An electron and a repulsive charge in a spherical cavity: hypervirial bounds

In effective atomic units, H = −½∇² + 1/r acts in the 3D continuum region r < 5, with ψ = 0 at r = 5. Use moments of the density to locate E, the second level with ℓ = 0, and its force on the wall at r = R = 5, meaning −∂E/∂R at fixed potential. Levels are counted within that sector.

Bounds, including intermediate ones, are rounded outwards (lower ones down, upper ones up). Gaps come from the printed numbers.

With r = 5x and e = 50E, u = r × (radial function) obeys −u″ + Qu = eu, where Q = 10/x. Let ∫u² dx = 1 and w = u′(1)². For g(0) = 0, the commutator with g∂ + ∂g gives ⟨Dg⟩ = g(1)w, where Dg = ½g‴ + 2(e − Q)g′ − Q′g. So
  g = x: w = 2e − 10⟨1/x⟩
  g = x²: w = 4e⟨x⟩ − 30
  g = x³: w = 6e⟨x²⟩ + 3 − 50⟨x⟩
  g = x⁴: w = 8e⟨x³⟩ + 12⟨x⟩ − 70⟨x²⟩
  g = x⁵: w = 10e⟨x⁴⟩ + 30⟨x²⟩ − 90⟨x³⟩
  g = x⁶: w = 12e⟨x⁵⟩ + 60⟨x³⟩ − 110⟨x⁴⟩
  g = x⁷: w = 14e⟨x⁶⟩ + 105⟨x⁴⟩ − 130⟨x⁵⟩
  g = x⁸: w = 16e⟨x⁷⟩ + 168⟨x⁵⟩ − 150⟨x⁶⟩
If Dg > 0 inside and g(1) ≤ 0, the two sides have opposite signs, so no level has that e. Dg is linear in e, so checking two energies excludes all between. The windows below are placed knowing the levels, from local-energy bounds.

g = −15x² + 111x³ − 765x⁴ + 2469x⁵ − 3657x⁶ + 2503x⁷ − 646x⁸ has g(1) = 0 and
  x·Dg = e(−60x² + 666x³ − 6120x⁴ + 24690x⁵ − 43884x⁶ + 35042x⁷ − 10336x⁸) + 783x − 14730x² + 127620x³ − 441630x⁴ + 665085x⁵ − 433918x⁶ + 96900x⁷.
At e = 36 that is 783x − 16890x² + 151596x³ − 661950x⁴ + 1553925x⁵ − 2013742x⁶ + 1358412x⁷ − 372096x⁸, which stays above 1.1x on 0 < x < 1, coming closest near x = 0.53.
At e = 49 that is 783x − 17670x² + 160254x³ − 741510x⁴ + 1874895x⁵ − 2584234x⁶ + 1813958x⁷ − 506464x⁸, which stays above 2.5x on 0 < x < 1, coming closest near x = 0.31.
This excludes 36 ≤ e ≤ 49.

g = −5x² + 49x³ − 362x⁴ + 1379x⁵ − 2686x⁶ + 2769x⁷ − 1446x⁸ + 302x⁹ has g(1) = 0 and
  x·Dg = e(−20x² + 294x³ − 2896x⁴ + 13790x⁵ − 32232x⁶ + 38766x⁷ − 23136x⁸ + 5436x⁹) + 297x − 6794x² + 66710x³ − 285270x⁴ + 586205x⁵ − 602898x⁶ + 293004x⁷ − 51340x⁸.
At e = 51 that is 297x − 7814x² + 81704x³ − 432966x⁴ + 1289495x⁵ − 2246730x⁶ + 2270070x⁷ − 1231276x⁸ + 277236x⁹, which stays above 0.45x on 0 < x < 1, coming closest near x = 0.37.
At e = 54 that is 297x − 7874x² + 82586x³ − 441654x⁴ + 1330865x⁵ − 2343426x⁶ + 2386368x⁷ − 1300684x⁸ + 293544x⁹, which stays above 0.51x on 0 < x < 1, coming closest near x = 0.77.
This excludes 51 ≤ e ≤ 54.

Local-energy bounds show that the second level is the only one between e = 54 and 95, with the next Δ ≈ 54.1 higher. For each degree of g, linear programs extend chains of excluded windows inwards from those two values until the steps become small, each aimed part of the way to the known level and checked exactly. On what is left, any g with g(1) = 1 puts w between the extremes of Dg.
degree | new windows | e ≥ | e ≤ | gap/Δ | w ≥ | w ≤ | seconds
4 | 0 | 54 | 95 | 0.76 | – | – | 0.04
6 | 0 | 54 | 95 | 0.76 | – | – | 0.06
8 | 0 | 54 | 95 | 0.76 | – | – | 0.08
10 | 3 | 59 | 95 | 0.67 | – | – | 0.1
12 | 12 | 62.5 | 68.8 | 0.12 | 80 | 112 | 0.5
14 | 14 | 65.8 | 68.1 | 0.043 | 98 | 111 | 0.6
16 | 14 | 66.8 | 67.9 | 0.020 | 104.1 | 109.9 | 0.8
The best of these give 1.336 ≤ E ≤ 1.358, and the force w/(2R³) = w/250 lies between 0.416 and 0.440.

The eigenfunction has e ≈ 67.9, ⟨1/x⟩ ≈ 2.597, ⟨x⟩ ≈ 0.5149 and ⟨x²⟩ ≈ 0.3254 (uncertified), so the first relation reads w ≈ 135.8 − 26.0 ≈ 110.